Zero-range trimers of three nucleons of total spin and isospin 1/2

Three nucleons of total spin and isospin 1/2 are at rest in the continuum, with orbital angular momentum L = 0. Units are MeV and fm, with ħ²/2m = 20.74. The spin-singlet and spin-triplet pairs have zero-range s-wave forces, which act only while the third particle's wave number q is below Λ = 10. The scattering length is a₁ = −5, −10, −23.7, ∞, 20 or 6 for the first, with a₂ = 5.4. Enclose the trimers' energies E = −B.

Bounds and ranges are rounded outwards (lower ends down, upper ends up), with λ and each entry of Schur's maximum rounded up. Percentage excesses come from the printed bounds.

Counting levels. Below the dimer threshold, the number of levels under −B equals the number of eigenvalues above 1 of the Skorniakov–Ter-Martirosian kernel K(q, q′) on 0 < q < Λ (Birman–Schwinger). With k = ħ²/2m, a pair ij and its spectator l have kinetic energy κp² + νq², where κ = kᵢ + kⱼ and ν = kₗ + kᵢkⱼ/κ, and d(q) is the pair's inverse scattering amplitude. Passing a particle k from a pair κ to a pair κ′ contributes w/(π sin φ) times the Legendre function Q₀(z) = artanh(1/z), where sin φ = k/√(κκ′) and w counts the spin-weighted exchanges:
spin-singlet has κ = 41.48 and ν = 31.11, so d₁(q) = √(0.75q² + 0.02411B) − 1/a₁;
spin-triplet has κ = 41.48 and ν = 31.11, so d₂(q) = √(0.75q² + 0.02411B) − 1/a₂;
w = 1/2 and sin φ ≈ 0.5000 give K₁₁ ≈ 0.3183 Q₀[(41.48q² + 41.48q′² + B)/(41.48qq′)]/√(d₁(q) d₁(q′));
w = 3/2 and sin φ ≈ 0.5000 give K₁₂ ≈ 0.9549 Q₀[(41.48q² + 41.48q′² + B)/(41.48qq′)]/√(d₁(q) d₂(q′));
w = 1/2 and sin φ ≈ 0.5000 give K₂₂ ≈ 0.3183 Q₀[(41.48q² + 41.48q′² + B)/(41.48qq′)]/√(d₂(q) d₂(q′)).
K is symmetric. These decimals are rounded, and everything is calculated from the unrounded κ, ν and sin φ.

Scale invariance. At B = 1/a = 0 and without the cut-off, each block multiplies q^(is − 1/2) by 2w sinh(φs)/[s sin 2φ cosh(πs/2)]. At s = 0 these form the matrix [0.6046, 1.8138; 1.8138, 0.6046], whose top eigenvalue is at most λ = 2.419. It falls to 1 at s₀ ∈ [1.00623, 1.00624], so when every a is infinite there is an Efimov tower, with energy ratios tending to exp(2π/s₀) ≈ 515. Since Q₀ is positive and falls as B grows, Schur's test rules out levels below −B if d(q) ≥ λq√(ν/κ) for all q < Λ. Take a₁ = −23.7, where the threshold is at B ≈ 1.422. The worst q is Λ, so B ≤ max of κ(λΛ√(ν/κ) + 1/a)² − νΛ², that is of 15020 and 15417.

Sharper tests. A trace of K² or K⁴ below 1 also excludes levels. For two-sided bounds, K is interpolated at n Gauss points on each of about 5 panels (more at shallower depths). Analyticity bounds the error in the Hilbert–Schmidt norm by a δ ∝ 3⁻ⁿ, and no eigenvalue moves by more. For the lowest level:
test | B ≥ | B ≤ | its excess over the best lower bound | time
Schur's test | – | 15417 | 10719% | <0.01 s
tr K² < 1 | – | 228 | 60% | 0.06 s
tr K⁴ < 1 | – | 152 | 6.7% | 0.06 s
n = 7, δ ≈ 0.074 | 64 | 209 | 47% | 0.1 s
n = 10, δ ≈ 0.0027 | 140 | 145 | 1.8% | 0.1 s
n = 14, δ ≈ 3.4×10⁻⁵ | 142.46 | 142.52 | 0.019% | 0.1 s
n = 19, δ ≈ 1.4×10⁻⁷ | 142.4931 | 142.4937 | 0.00042% | 0.2 s
At that level K's largest eigenvalues in size are about 1.000, −0.500, 0.195, −0.097 and 0.037; all but the 1 are slack in the traces. The leading eigenvector is 50% spin-singlet and 50% spin-triplet. As the depth below threshold shrinks, the three highest eigenvalues rise (uncertified; the trace runs over all, unrounded):
depth | first | second | third | tr K²
10000 | 0.0720 | 0.00052 | 4.7×10⁻⁶ | 0.006482
1000 | 0.4869 | 0.0375 | 0.00313 | 0.2981
100 | 1.082 | 0.2349 | 0.0495 | 1.535
10 | 1.530 | 0.5462 | 0.1767 | 3.341
1 | 1.840 | 0.8457 | 0.3349 | 5.260
0.01 | 2.134 | 1.110 | 0.4742 | 7.343
0.0001 | 2.185 | 1.147 | 0.4925 | 7.693

The spectrum, with n = 19 (14 for the last column) and up to five levels. Depths are measured from the threshold.
a₁ | threshold B | depths of the levels | any other is shallower than
−5 | 1.422 | [129.9, 130.0]; [0.03791, 0.03792] | 0.0001
−10 | 1.422 | [136.9, 137.0]; [0.1003, 0.1004] | 0.0001
−23.7 | 1.422 | [141.0, 141.1]; [0.1688, 0.1689] | 0.0001
∞ | 1.422 | [144.1, 144.2]; [0.2443, 0.2444] | 0.0001
20 | 1.422 | [147.8, 147.9]; [0.3752, 0.3753] | 0.0001
6 | 1.422 | [156.8, 156.9]; [0.9864, 0.9866] | 0.0001